Relaxation rate of a facilitated spin chain

In equilibrium the sites of an infinite chain independently hold 0 or 1, with probabilities 1/5 and 4/5. Site i is redrawn at rate 1 if at least one of the sets {i − 2, i − 1}, {i − 2, i + 1}, {i − 1, i + 2} and {i + 1, i + 2} holds only 1's, and is frozen otherwise. Bound the generator's gap Δ.

All bounds are rounded outwards (lower ones down, upper ones up). The percentage width comes from the printed bounds.

Minus the generator is H = Σhᵢ, where hᵢ = g(1 − average over site i), and the rate g depends on the context, which is written with a dot for that site. A site with 11 on its right is always mobile, so that string can spread to free any site, and only constants are invariant.

On 2 free sites (in parentheses) between fixed ones, the nonzero blocks of H are
00(00,01,10,11)11 (and 3 more with this spectrum): [[4,−4,0,0], [−1,5,0,−4], [0,0,4,−4], [0,−1,−1,2]]/5, characteristic polynomial x(x − 1)(5x² − 10x + 4), eigenvalues 0, (5 − √5)/5, 1, (5 + √5)/5
00(01,11)10 (and 5 more with this spectrum): [[4,−4], [−1,1]]/5, eigenvalues 0, 1
01(00,01,10,11)10 (and 3 more with this spectrum): [[8,−4,−4,0], [−1,5,0,−4], [−1,0,5,−4], [0,−1,−1,2]]/5, eigenvalues 0, 1 (×2), 2
10(01,10,11)01: [[4,0,−4], [0,4,−4], [−1,−1,2]]/5, eigenvalues 0, 4/5, 6/5

On 3 free sites, the slowest blocks of H are
00(000,001,010,011,100,101,110,111)11 (and 1 more with this spectrum): [[4,−4,0,0,0,0,0,0], [−1,5,0,−4,0,0,0,0], [0,0,4,−4,0,0,0,0], [0,−1,−1,6,0,0,0,−4], [0,0,0,0,8,−4,−4,0], [0,0,0,0,−1,5,0,−4], [0,0,0,0,−1,0,5,−4], [0,0,0,−1,0,−1,−1,3]]/5, characteristic polynomial x(x − 1)²(625x⁵ − 3750x⁴ + 8375x³ − 8550x² + 3916x − 640), eigenvalues 0, 0.381, 0.623, 1 (×2), 1.21, …
10(000,001,010,011,100,101,110,111)11 (and 1 more with this spectrum): [[4,−4,0,0,0,0,0,0], [−1,5,0,−4,0,0,0,0], [0,0,8,−4,0,0,−4,0], [0,−1,−1,6,0,0,0,−4], [0,0,0,0,8,−4,−4,0], [0,0,0,0,−1,5,0,−4], [0,0,−1,0,−1,0,6,−4], [0,0,0,−1,0,−1,−1,3]]/5, characteristic polynomial x(x − 1)(625x⁶ − 5000x⁵ + 15975x⁴ − 25940x³ + 22400x² − 9640x + 1584), eigenvalues 0, 0.420, 0.852, 1, 1.14, …

A short certificate, checked exactly, is M = 0.15{h₁,h₂} + 0.35{h₂,h₃} + 0.35{h₃,h₄} + 0.15{h₄,h₅} + 0.33{h₁,h₃} + 0.34{h₂,h₄} + 0.33{h₃,h₅} + 0.5{h₁,h₄} + 0.5{h₂,h₅} + {h₁,h₅} + ΣᵢΣ_P aᵢ(P) Pᵢ ≥ 0, where h = ΣP, with one projector P for each context:
context | a₁, a₂, a₃, a₄, a₅ | 1 − Σa
00·11 | 0.12, 0.22, 0.33, 0.19, 0.07 | 0.07
01·01 | 0.15, 0.06, 0.42, 0.17, 0.13 | 0.07
01·11 | 0.1, 0.2, 0.3, 0.15, 0.18 | 0.07
10·10 | 0.15, 0.2, 0.4, 0.06, 0.12 | 0.07
10·11 | 0.2, 0.25, 0.4, 0.2, −0.12 | 0.07
11·00 | 0.07, 0.19, 0.33, 0.22, 0.12 | 0.07
11·01 | 0, 0.15, 0.4, 0.2, 0.18 | 0.07
11·10 | 0.2, 0.15, 0.27, 0.2, 0.11 | 0.07
11·11 | 0.12, 0.15, 0.4, 0.15, 0.11 | 0.07
The anticommutators have total weight 1 at each distance up to 4, as in H², and farther terms commute and have products ≥ 0. So the translates of M add up to at most H² − 0.07H, and Δ ≥ 0.07.

Upper bounds. A test function Σₓe^(ikx)uₓ gives Δ ≤ f/S, its Dirichlet form over its variance, per site. Below, [w] is 1 where the string w occurs and 0 elsewhere. For u = [000000] at k = 0, f sums probability × rate × |change|² over one direction of each move that contributes: 00000(1→0)11 64/390625 × 1/5 × 1; 11(1→0)00000 64/390625 × 1/5 × 1. S is the Fourier sum of the covariances at all distances, and both come from unrounded values. The best few distinct bounds from each length of string, with k the best multiple of π/2 or π/3 for each u:
u | mean | covariance at distance 0, 1, … | k | S | f | Δ ≤
[0] | 1/5 | 4/25 | 0 | 4/25 | 2304/15625 | 576/625
[00] | 1/25 | 24/625, 4/625 | 0 | 32/625 | 768/15625 | 24/25
[11] | 16/25 | 144/625, 64/625 | 0 | 272/625 | 6912/15625 | 432/425
[000] | 1/125 | 124/15625, 24/15625, 4/15625 | 0 | 36/3125 | 128/15625 | 32/45
[101] | 16/125 | 0.112, −256/15625, 64/15625 | π | 2384/15625 | 2176/15625 | 136/149
[0000] | 1/625 | 0.00160, 0.000317, 24/390625, 4/390625 | 0 | 928/390625 | 128/78125 | 20/29
[00000] | 1/3125 | 0.000320, 0.0000639, 0.0000127, 2.46×10⁻⁶, … | 0 | 0.000479 | 0.000328 | 0.685
[000000] | 1/15625 | 0.0000640, 0.0000128, 2.56×10⁻⁶, 5.08×10⁻⁷, … | 0 | 23424/244140625 | 128/1953125 | 125/183
Optimizing u on 2, 3, 7, 9 sites (2, 4, 64, 256 parameters, 0.3 s) gives Δ ≤ 0.868, 0.641, 0.424, 0.393 at k = 0.

Lower bounds. Let εₘ be the least nonzero level of m consecutive terms with the worst fixed boundary. Terms more than 2 apart commute, so their products are ≥ 0, and ‖h‖ ≤ 1. Squaring the block and adding its translates, as Knabe did, then gives Δ ≥ (mεₘ − 2²)/(m − 2), which no length below makes positive. More flexibly, a semidefinite program makes Σᵢⱼhᵢhⱼ/(m − |i − j|) − γΣhᵢ/m + Y⊗1 − 1⊗Y ≥ 0 on the block, where Y acts on the excited states of m − 1 terms, within each class of strings that they connect. Over all translates Y cancels and only distant products are missing, so H² ≥ γH and Δ ≥ γ.
m | largest matrix | εₘ ≥ | that boundary | unknowns in Y | γ | seconds
3 | 8 | 0.3807 | 00…11 | 57 | 0.0614 | 0.08
4 | 16 | 0.2991 | 00…11 | 304 | 0.0883 | 0.1
5 | 32 | 0.2593 | 00…11 | 1433 | 0.156 | 1
6 | 64 | 0.2344 | 00…11 | 6356 | 0.159 | 51
7 | 128 | 0.2186 | 00…11 | – | not run | 0.1
8 | 256 | 0.2075 | 00…11 | – | not run | 0.6

What mattered at m = 5. Each version of that inequality is limited by a worst block state (uncertified), whose products at distance 0, 1, … add up to about the best γ, in units of its energy. With Y = 0 it has 17, 18, 30, 18, 17% of its energy on successive terms (averaged over degenerate states), whereas Y forces equal shares.
version | % of its energy in the leading contexts | products by distance | γ
Y = 0 | 00·11: 35, 11·00: 35, 01·11: 12, 11·10: 12, the rest: 6 | 1.000, −0.403, −0.654, 0.012, 0.004 | none
no products beyond distance 2 | 00·11: 34, 11·00: 34, 01·11: 10, 11·10: 10, the rest: 12 | 1.000, −0.384, −0.503 | 0.113
full | 00·11: 36.8, 11·00: 36.8, 01·11: 8.7, 11·10: 8.7, the rest: 9.0 | 1.000, −0.413, −0.444, 0.008, 0.005 | 0.156

So 0.159 ≤ Δ ≤ 0.393, a width of 60% of the upper bound.